Casimir bounds for Cr₆Ni₂ as an 8-site fragment of the triangular lattice

Sites 1, 2, 3, 4, 7, 8 are Cr³⁺ (s = 3/2); sites 5, 6 are Ni²⁺ (s = 1). H = Σ J Sᵢ·Sⱼ over 8 bonds (model values, cm⁻¹):
J = 20 on 1–3, 7–8
J = 12 on 2–3, 2–4, 3–5, 4–6, 6–7
J = 8 on 5–7
Bound E₀, the lowest of its 36,864 energies, by splitting H into solvable pieces.

Bounds, including those in the coupled state's steps, are rounded outwards (lower ones down, upper ones up). Gaps, the slack and its shares come from the printed numbers.

If H is a sum of pieces, E₀ is at least the sum of their lowest eigenvalues. S(A) sums the spins on the sites A, so S(A)² = Σ s(s+1) + 2Σ Sᵢ·Sⱼ. Two such spins of sizes a and b, coupled to c (written a ⊗ b → c), have S(A)·S(B) = [c(c+1) − a(a+1) − b(b+1)]/2.

Minimizing each bond, E₀ ≥ −2×20×(3/2)×(3/2 + 1) − 2×12×(3/2)×(3/2 + 1) − 3×12×1×(3/2 + 1) − 8×1×(3/2 + 1) = −350. That would need S₃·S(1,2,5) = −2×3.75 − 2.5 = −10, below its minimum −7.5.

A star is a site with some of its neighbours. A linear program shares the couplings among stars:
  12 S₃·S(1,2,5) ≥ −12×(3/2)×(4 + 1) = −90
  12 S₄·S(2,6) ≥ −12×(3/2)×(5/2 + 1) = −63
  8 S₇·S(5,8) ≥ −8×(3/2)×(5/2 + 1) = −42
  12 S₇·S(6,8) ≥ −12×(3/2)×(5/2 + 1) = −63
  8 S₁·S₃ ≥ −8×(3/2)×(3/2 + 1) = −30
Pairs in several pieces get their full J: 12 + 8 = 20 on 1–3, 7–8. So E₀ ≥ −90 − 63 − 42 − 63 − 30 = −288.

Any state's mean energy bounds E₀ from above. A collinear state with 3, 4, 7 down satisfies every bond and gives −2×45 − 2×27 − 3×18 − 12 = −210. In a coupled state Sᵢ acts as gᵢS(A) (projection theorem), with g = 1 at first. Joining A to B adds the energy K times the product S(A)·S(B), where K = Σ J gᵢgⱼ over the bonds between them:
  Align S(1,2,5) to 4: g = 1/4 for s = 1 and 3/8 for s = 3/2.
  S(1,2,5) with S₃, 4 ⊗ 3/2 → 5/2: product (8.75 − 20 − 3.75)/2 = −7.5, K = 20×(3/8) + 12×(3/8) + 12×(1/4) = 15, energy −112.5; g scales by (20 − 7.5)/8.75 = 10/7 and −3/7.
  S(1,2,3,5) with S₆, 5/2 ⊗ 1 → 7/2: product (15.75 − 8.75 − 2)/2 = 2.5, K = 0, energy 0; g scales by (8.75 + 2.5)/15.75 = 5/7 and 2/7.
  S(1,2,3,5,6) with S₄, 7/2 ⊗ 3/2 → 2: product (6 − 15.75 − 3.75)/2 = −6.75, K = 12×(75/196) + 12×(2/7) = 393/49, energy < −54.13; g scales by (15.75 − 6.75)/6 = 3/2 and −1/2.
  S(1…6) with S₈, 2 ⊗ 3/2 → 7/2: product (15.75 − 6 − 3.75)/2 = 3, K = 0, energy 0; g scales by (6 + 3)/15.75 = 4/7 and 3/7.
  S(1…6,8) with S₇, 7/2 ⊗ 3/2 → 2: product (6 − 15.75 − 3.75)/2 = −6.75, K = 8×(75/343) + 12×(12/49) + 20×(3/7) = 4548/343, energy < −89.50.
So E₀ ≤ −112.5 − 54.13 − 89.50 = −256.13, with S = 2.

method | certified E₀ | relative gap to −268.49
8 bonds | ≥ −350.00 | 30%
+ 12 stars | ≥ −288.00 | 7.3%
+ mixtures of S(A)², S(B)², S(A)·S(B) (0.2 s) | ≥ −288.00 | 7.3%
SDP, ⟨O†O⟩ ≥ 0 for O linear in the spins (28 moments, <0.1 s) | ≥ −360.50 | 34%
SDP, O quadratic (434 moments, 0.2 s) | ≥ −269.73 | 0.46%
collinear | ≤ −210.00 | 22%
coupled | ≤ −256.13 | 4.6%
diagonalization (blocks ≤ 946, 0.8 s) | −268.50 to −268.49 | 0

Uncertified ⟨Sᵢ·Sⱼ⟩ in the ground state (coupled state in brackets): −3.14 (−2.81) on 1–3, −2.40 (−2.81) on 2–3, −3.01 (−2.58) on 2–4, −1.68 (−1.88) on 3–5, −1.97 (−1.93) on 4–6, −1.46 (−1.48) on 5–7, −1.60 (−1.65) on 6–7, −3.30 (−2.89) on 7–8. The last split's slack, −268.49 + 288 = 19.51, divides among its pieces by how far their means in that state (from unrounded correlations) exceed their minima:
piece | mean | minimum | share
8 S₁·S₃ | −25.1 | −30 | 25%
12 S₇·S(6,8) | −58.85 | −63 | 21%
8 S₇·S(5,8) | −38.1 | −42 | 20%
12 S₃·S(1,2,5) | −86.7 | −90 | 17%
12 S₄·S(2,6) | −59.7 | −63 | 17%

Diagonalization finds S = 2 for the ground state. It puts other total spins, led by 1, above −254.17, so at least 14.32 cm⁻¹ higher.